Certifying the spin gap of a C₁₁H₁₁ cation with one square in the extended Hubbard model

The neutral parent is C₁₁H₁₁, with the SMILES [CH2]C=C(C=C)C(=C)C1=CC=C1. Its 11 carbons, numbered in that order, have one π orbital each, and the 11 bonds are 1–2–3–4–5, 6–7, 8–9–10–11, 3–6, 6–8 and 8–11. The Hamiltonian is H = −t Σ hᵢⱼ + U Σ nᵢ↑nᵢ↓ + V Σ (nᵢ − 1)(nⱼ − 1), where hᵢⱼ = Σσ (c†ᵢσ cⱼσ + h.c.) hops along a bond. Here t = 1, U = 6 and V = 1.5 on the bonds, so energies are in units of t.

For 10 π electrons in this finite lattice model, E(S) is the lowest energy with total spin S. Which spin lies lowest, and by how much?

Bounds are rounded outwards (lower ones down, upper ones up). Gaps and ratios come from the rounded numbers.

The Hückel levels are ±2.311, ±1.863, ±1.089, ±1 and 0 (three times), so 10 free electrons leave an open shell, with two in the three orbitals at 0. That level is spanned by |1⟩ − |3⟩ + |5⟩ + |7⟩, |1⟩ − |3⟩ + |5⟩ + |8⟩ − |10⟩ and |9⟩ − |11⟩. The table has the first four of the six possible spins.

S | multiplets | free electrons | E(S) ≤ (Lanczos vector)
0 | 60,984 | −12.53 | −6.907
1 | 98,010 | −12.53 | −6.715
2 | 45,375 | −11.53 | −6.195
3 | 8,470 | −9.44 | −5.391

The trial states suggest Δ = E(1) − E(0) ≈ 0.192, but a positive lower bound on Δ needs a lower bound on E(1) above −6.907. We minimize ⟨H⟩ over moments for which ⟨A†B⟩ is a positive semidefinite matrix, and verify the dual solution in interval arithmetic. The sector enters as ⟨A†Z⟩ = 0 for Z = Σnᵢ − 10 and the total Sᶻ − S and S⁺, which annihilate a multiplet's top state. Moments are averaged over the four permutations of the atoms that preserve H. Rung 0 draws A and B from 1, cᵢσ, nᵢ, nᵢ↑nᵢ↓, cᵢ↑cᵢ↓ and the spins Sᵢ, and each later rung adds a family, all together with adjoints, spin-rotated images and i ↔ j.

rung | added | moments | seconds | E(0) ≥ | E(1) ≥ | Δ ≥ | Δ ≤
0 | – | 237 and 431 | 0.4 | −13.785 | −13.785 | −6.878 | 7.070
1 | nᵢ↓cᵢ↑ on the 11 atoms | 330 and 617 | 0.5 | −10.475 | −10.294 | −3.387 | 3.760
2 | c†ᵢσ cⱼσ′ and cᵢσ cⱼσ′ on the 11 bonds | 651 and 1463 | 3.8 | −8.677 | −8.357 | −1.450 | 1.962
3 | Sᶻᵢcⱼ↑ + S⁻ᵢcⱼ↓ on the 11 bonds | 913 and 1987 | 6.8 | −8.122 | −7.918 | −1.011 | 1.407
4 | nᵢcⱼ↑ on the 11 bonds | 1313 and 2805 | 17 | −7.878 | −7.652 | −0.745 | 1.163
5 | c†ⱼ↓cᵢ↑cᵢ↓ on the 11 bonds | 1842 and 3864 | 32 | −7.679 | −7.465 | −0.558 | 0.964

No rung proves Δ > 0: the last leaves 0.750 between the bounds on E(1), which is 3.9 times the expected gap. The differences of each rung's two lower bounds, 0.181, 0.320, 0.204, 0.226 and 0.214 from rung 1 on, are only estimates. At rung 3, a rotation-invariant mixture with only ⟨S²⟩ ≥ 2 has 913 moments and gives E(1) ≥ −8.142, a loss of 0.224. Keeping Sᶻ = 1 but dropping the condition on S⁺ gives −7.919, a loss of 0.001.

Some uncertified moments at rung 5, beside the symmetry-averaged trial states', are:

moment | S = 0, optimum | S = 0, trial | S = 1, optimum | S = 1, trial
⟨Sᶻ₁⟩ | 0.000 | 0.000 | 0.127 | 0.103
⟨Sᶻ₂⟩ | 0.000 | 0.000 | −0.004 | −0.050
⟨Sᶻ₃⟩ | 0.000 | 0.000 | 0.062 | 0.099
⟨Sᶻ₆⟩ | 0.000 | 0.000 | 0.011 | −0.017
⟨Sᶻ₇⟩ | 0.000 | 0.000 | 0.247 | 0.396
⟨Sᶻ₈⟩ | 0.000 | 0.000 | 0.053 | −0.040
⟨Sᶻ₉⟩ | 0.000 | 0.000 | 0.159 | 0.282
⟨Sᶻ₁₀⟩ | 0.000 | 0.000 | 0.062 | −0.108
⟨h₁₂⟩ | 1.176 | 1.265 | 1.109 | 1.214
⟨h₂₃⟩ | 0.880 | 0.834 | 0.883 | 0.773
⟨h₃₆⟩ | 0.829 | 0.882 | 0.831 | 0.901
⟨h₆₇⟩ | 1.021 | 1.069 | 0.895 | 0.730
⟨h₆₈⟩ | 0.825 | 0.679 | 0.882 | 1.007
⟨h₈₉⟩ | 0.803 | 0.740 | 0.785 | 0.687
⟨h₉,₁₀⟩ | 0.877 | 0.786 | 0.858 | 0.848
electrons per orbital at −1.089 | 1.642 | 1.631 | 1.563 | 1.560
electrons per orbital at −1.000 | 1.647 | 1.689 | 1.609 | 1.662
electrons per orbital at 0.000 | 0.780 | 0.769 | 0.805 | 0.779
electrons per orbital at 1.000 | 0.270 | 0.239 | 0.295 | 0.302

For other values of V the first rungs give these lower bounds on Δ.

V | E(0) ≤ | E(1) ≤ | difference | rung 1 | rung 2 | rung 3
0 | −5.941 | −5.774 | 0.167 | −1.410 | −1.120 | −0.516
0.75 | −6.360 | −6.181 | 0.179 | −2.299 | −1.282 | −0.762
3 | −9.658 | −9.284 | 0.374 | −6.449 | −1.469 | −1.457
6 | −37.753 | −31.629 | 6.124 | −1.576 | 4.279 | 4.281